A lower bound worked in full for thionitrous acid (HSNO) with N–O at 2.3 Å, (4e, 4o)

The model geometry is planar Cs, with these bond lengths in Å: N–S 1.87; N–O 1.16; S–H 1.35. Angles: O–N–S 116°, H–S–N 90°. Dihedral: H–S–N–O 180°. From there N–O is set to 2.3 Å, the pieces moving rigidly. H is the Coulomb Hamiltonian of 4 electrons in the 4 natural orbitals of a ¹A′ CASSCF/cc-pVDZ solution, with 14 inner orbitals (12 a′, 2 a″) kept full.

Orbitals (Cs labels; main atomic weights):
1 (a′): σ(N–O); O 2p 52%, N 2p 47%
2 (a″): π(N–O); O 2p 51%, N 2p 47%
3 (a″): π*(N–O); O 2p 49%, N 2p 49%
4 (a′): σ*(N–O); N 2p 51%, O 2p 48%

With E_pq = Σ_σ a†_pσ a_qσ, and leaving out the constant energy of the nuclei and inner orbitals, H = Σ h_pq E_pq + ½ Σ (pq|rs)(E_pq E_rs − δ_qr E_ps). The integrals below, rounded to whole millihartrees (mEh), define this finite model, whose lower bounds say nothing about the continuum. Those not related to them by permutation symmetry are zero.
h₁₁ = −1771, h₂₂ = −1701, h₃₃ = −1683, h₄₄ = −1698, h₁₄ = 124, h₂₃ = −144
(11|11) = 491, (22|22) = 476, (33|33) = 488, (44|44) = 526, (11|22) = 446, (11|33) = 449, (11|44) = 505, (22|33) = 482, (22|44) = 461, (33|44) = 466
(12|12) = 19, (13|13) = 18, (14|14) = 258, (23|23) = 265, (24|24) = 20, (34|34) = 21
(11|14) = −40, (11|23) = 39, (12|13) = 2, (12|24) = −2, (12|34) = −19, (13|24) = −18, (13|34) = −2, (14|22) = −35, (14|23) = −225, (14|33) = −30, (14|44) = −30, (22|23) = 43, (23|33) = 37, (23|44) = 31, (24|34) = 1

Enclose its lowest singlet energy E by a trial state and a certificate short enough to check.

Energy bounds are rounded outwards (lower ones down, upper ones up), and floors on eigenvalues and the certificate's constant are rounded down. Gaps come from the printed energies.

The determinant Φ with occupations |2200⟩ has E₀ = 2h₁₁ + 2h₂₂ + (11|11) + (22|22) + 4(11|22) − 2(12|12) = −4231. These orthogonal functions have its spin:
E₃₂²Φ/2, with coupling to Φ (23|23) = 265, lies −2h₂₂ + 2h₃₃ − (22|22) + (33|33) − 4(11|22) + 4(11|33) + 2(12|12) − 2(13|13) = 62 above it
E₄₁²Φ/2, with coupling to Φ (14|14) = 258, lies −2h₁₁ + 2h₄₄ − (11|11) + (44|44) − 4(11|22) + 4(22|44) + 2(12|12) − 2(24|24) = 239 above it
E₃₁²E₄₂²Φ/4, with coupling to Φ 0
E₃₁E₄₂Φ, with squared norm 4 and coupling to Φ 4(13|24) − 2(14|23) = 378
On Φ and these, H − E₀ has the lower triangle [0; 265, 62; 258, 0, 239; 0, 258, 265, 305; 378, 488, 488, 378, −226]. The coefficients 1, −1.12, −0.81, 0.57, 0.24 give E ≤ −4231 − 1432.2402/3.4658 ≤ −4644.24. Full CI, which is numerically exact, gives E ≤ −4660.801, so the correlation energy E₀ − E is 429.801 mEh.

On 4 electrons, H is a sum over pairs of K = (h + h′)/3 + v, where h and h′ act on the pair's two electrons and v is their repulsion. A singlet has on average 3 singlet and 3 triplet pairs. Each costs at least K's lowest eigenvalue for its spin (the D condition). The normalized pair 11 has 2×(−1771)/3 + 491 = −689.7, and 12 has (−1771 − 1701)/3 + 446 ± 19. Here are K's blocks, as rounded lower triangles, each with a floor on its eigenvalues that was proved by exact elimination.
Singlet 11, 14, 22, 23, 33, 44: [−689.7; 1.9, −393.3; 19.0, −2.8, −658.0; 2.8, −37.0, −7.1, −381.0; 18.0, −2.8, 265.0, −15.6, −634.0; 258.0, 16.0, 20.0, 1.4, 21.0, −606.0] ≥ −911.8
Singlet 12, 13, 24, 34: [−692.3; −7.0, −684.3; 4.3, −244.0, −652.0; −243.0, 9.3, −16.0, −640.0] ≥ −916.2
Triplet 12, 13, 24, 34: [−730.3; −11.0, −720.3; −8.3, 206.0, −692.0; 207.0, −13.3, −18.0, −682.0] ≥ −917.3
Triplet 14, 23: [−909.3; −1.0, −911.0] ≥ −911.5
So E ≥ −3×916.2 − 3×917.3 = −5500.5, a gap of 195% of the correlation energy.

Holes give the Q condition. The full shell has the Fock elements F₁₁ = −1771 + 491 + 2×446 − 19 + 2×449 − 18 + 2×505 − 258 = 1225, F₂₂ = −1701 + 476 + 2×446 − 19 + 2×482 − 265 + 2×461 − 20 = 1249, F₃₃ = −1683 + 488 + 2×449 − 18 + 2×482 − 265 + 2×466 − 21 = 1295, F₄₄ = −1698 + 526 + 2×505 − 258 + 2×461 − 20 + 2×466 − 21 = 1393, F₁₄ = −72 and F₂₃ = 73, and the energy tr(h + F) = −1691. Its 4 holes have −F for h and the same repulsion, and form 3 singlet and 3 triplet pairs.
Singlet 11, 14, 22, 23, 33, 44: [−325.7; −22.6, −109.7; 19.0, −2.8, −356.7; 2.8, −37.0, 26.4, −101.0; 18.0, −2.8, 265.0, 17.9, −375.3; 258.0, −8.5, 20.0, 1.4, 21.0, −402.7] ≥ −631.5
Singlet 12, 13, 24, 34: [−359.7; 16.7, −373.0; −13.0, −244.0, −399.7; −243.0, −8.0, 7.7, −409.0] ≥ −631.5
Triplet 12, 13, 24, 34: [−397.7; 12.7, −409.0; 9.0, 206.0, −439.7; 207.0, 4.0, 5.7, −451.0] ≥ −634.8
Triplet 14, 23: [−625.7; −1.0, −631.0] ≥ −631.2
So E ≥ −1691 − 3×631.5 − 3×634.8 = −5489.9, a gap of 193%.

Subtracting squares first does better. Let γ_pq = ⟨E_pq⟩ and Γ_pq,rs = Σ_στ ⟨a†_pσ a†_qτ a_sτ a_rσ⟩ = Γ_qp,sr = Γ_rs,pq in a real state, so that ⟨H⟩ = Σ h_pq γ_pq + ½ Σ (pr|qs) Γ_pq,rs. ‖B‖² is ⟨B†B⟩ summed over any spin components, and P†_pq = a†_p↑a†_q↓ + a†_q↑a†_p↓ (one term if p = q).
s₁ = ‖E₁₄ − 0.81E₂₃ − 0.78E₃₂ + 0.68E₄₁‖² = 0.4624γ₁₁ + 0.6084γ₂₂ + 0.6561γ₃₃ + γ₄₄ + 1.4624Γ₁₄,₄₁ + 1.2645Γ₂₃,₃₂ + 1.36Γ₁₁,₄₄ − 2.6616Γ₁₂,₄₃ − 2.6808Γ₁₃,₄₂ + 1.2636Γ₂₂,₃₃
s₂ = ‖P†₂₃ + 0.8P†₂₂ + 0.76P†₃₃‖² = 3.2176 − 1.64γ₂₂ − 1.5776γ₃₃ − 3.12γ₂₃ + 0.32Γ₂₂,₂₂ + Γ₂₃,₂₃ + Γ₂₃,₃₂ + 0.2888Γ₃₃,₃₃ + 1.6Γ₂₂,₂₃ + 0.608Γ₂₂,₃₃ + 1.52Γ₂₃,₃₃
s₃ = ‖P†₁₄ − 0.71P†₁₁ − 0.55P†₄₄‖² = 2.8066 − 1.5041γ₁₁ − 1.3025γ₄₄ + 2.52γ₁₄ + 0.25205Γ₁₁,₁₁ + Γ₁₄,₁₄ + Γ₁₄,₄₁ + 0.15125Γ₄₄,₄₄ − 1.42Γ₁₁,₁₄ + 0.3905Γ₁₁,₄₄ − 1.1Γ₁₄,₄₄
s₄ = ‖E₂₃ + 0.94E₁₄ + 0.57E₃₂ + 0.45E₄₁‖² = 0.2025γ₁₁ + 0.3249γ₂₂ + γ₃₃ + 0.8836γ₄₄ + 1.0861Γ₁₄,₄₁ + 1.3249Γ₂₃,₃₂ + 0.846Γ₁₁,₄₄ + 1.9716Γ₁₂,₄₃ + 2.393Γ₁₃,₄₂ + 1.14Γ₂₂,₃₃

In ⟨H⟩ − 157.3s₁ − 22.8s₂ − 18.1s₃ − 1.9s₄, these coefficients change:
constant: −3.2176×22.8 − 2.8066×18.1 ≥ −124.17
γ₁₁: −1771 − 0.4624×157.3 + 1.5041×18.1 − 0.2025×1.9 ≈ −1816.9
γ₂₂: −1701 − 0.6084×157.3 + 1.64×22.8 − 0.3249×1.9 ≈ −1759.93
γ₃₃: −1683 − 0.6561×157.3 + 1.5776×22.8 − 1.9 ≈ −1752.14
γ₄₄: −1698 − 157.3 + 1.3025×18.1 − 0.8836×1.9 ≈ −1833.4
γ₁₄: 248 − 2.52×18.1 ≈ 202.39
γ₂₃: −288 + 3.12×22.8 ≈ −216.86
Γ₁₁,₁₁: 245.5 − 0.25205×18.1 ≈ 240.94
Γ₁₄,₁₄: 505 − 18.1 = 486.9
Γ₁₄,₄₁: 258 − 1.4624×157.3 − 18.1 − 1.0861×1.9 ≈ 7.8
Γ₂₂,₂₂: 238 − 0.32×22.8 ≈ 230.7
Γ₂₃,₂₃: 482 − 22.8 = 459.2
Γ₂₃,₃₂: 265 − 1.2645×157.3 − 22.8 − 1.3249×1.9 ≈ 40.78
Γ₃₃,₃₃: 244 − 0.2888×22.8 ≈ 237.42
Γ₄₄,₄₄: 263 − 0.15125×18.1 ≈ 260.26
Γ₁₁,₁₄: −80 + 1.42×18.1 ≈ −54.3
Γ₁₁,₄₄: 258 − 1.36×157.3 − 0.3905×18.1 − 0.846×1.9 ≈ 35.4
Γ₁₂,₄₃: −450 + 2.6616×157.3 − 1.9716×1.9 ≈ −35.08
Γ₁₃,₄₂: −450 + 2.6808×157.3 − 2.393×1.9 ≈ −32.86
Γ₁₄,₄₄: −60 + 1.1×18.1 = −40.09
Γ₂₂,₂₃: 86 − 1.6×22.8 = 49.52
Γ₂₂,₃₃: 265 − 1.2636×157.3 − 0.608×22.8 − 1.14×1.9 ≈ 50.21
Γ₂₃,₃₃: 74 − 1.52×22.8 ≈ 39.34
Sharing each, unrounded, among its equal moments gives new integrals, and a new K.
Singlet 11, 14, 22, 23, 33, 44: [−729.39; 9.31, −722.07; 19.00, −2.83, −711.88; 2.83, −37.00, −16.10, −670.71; 18.00, −2.83, 50.21, −23.29, −693.26; 35.40, 19.36, 20.00, 1.41, 21.00, −701.74] ≥ −755.44
Singlet 12, 13, 24, 34: [−727.27; 4.86, −722.68; −3.27, −35.43, −716.78; −35.54, 1.73, −4.14, −708.18] ≥ −755.45
Triplet 12, 13, 24, 34: [−765.27; 0.86, −758.68; −0.73, −2.57, −756.78; −0.46, −5.73, −6.14, −750.18] ≥ −765.43
Triplet 14, 23: [−737.67; −1.00, −752.26] ≥ −752.34
So E ≥ −124.17 − 3×755.45 − 3×765.43 = −4686.81, a gap of 6.1%, and with the short trial state −4686.81 ≤ E ≤ −4644.24.

What each square buys, with the weights optimized afresh each time:
square | E ≥ with those up to it | E ≥ with all but it
s₁ | −4736.5 | −5482
s₂ | −4718.0 | −4734.3
s₃ | −4690.2 | −4714.6
s₄ | −4686.7 | −4690.2

A semidefinite program over all squares of aa, a†a† and a†a (DQG) certifies −4664.84 (a gap of 0.94%, in 0.07 s). Adding T1 and T2′, the sums of two squares of cubic operators whose three-electron terms cancel, gives −4660.986 (a gap of 0.043%, in 0.2 s).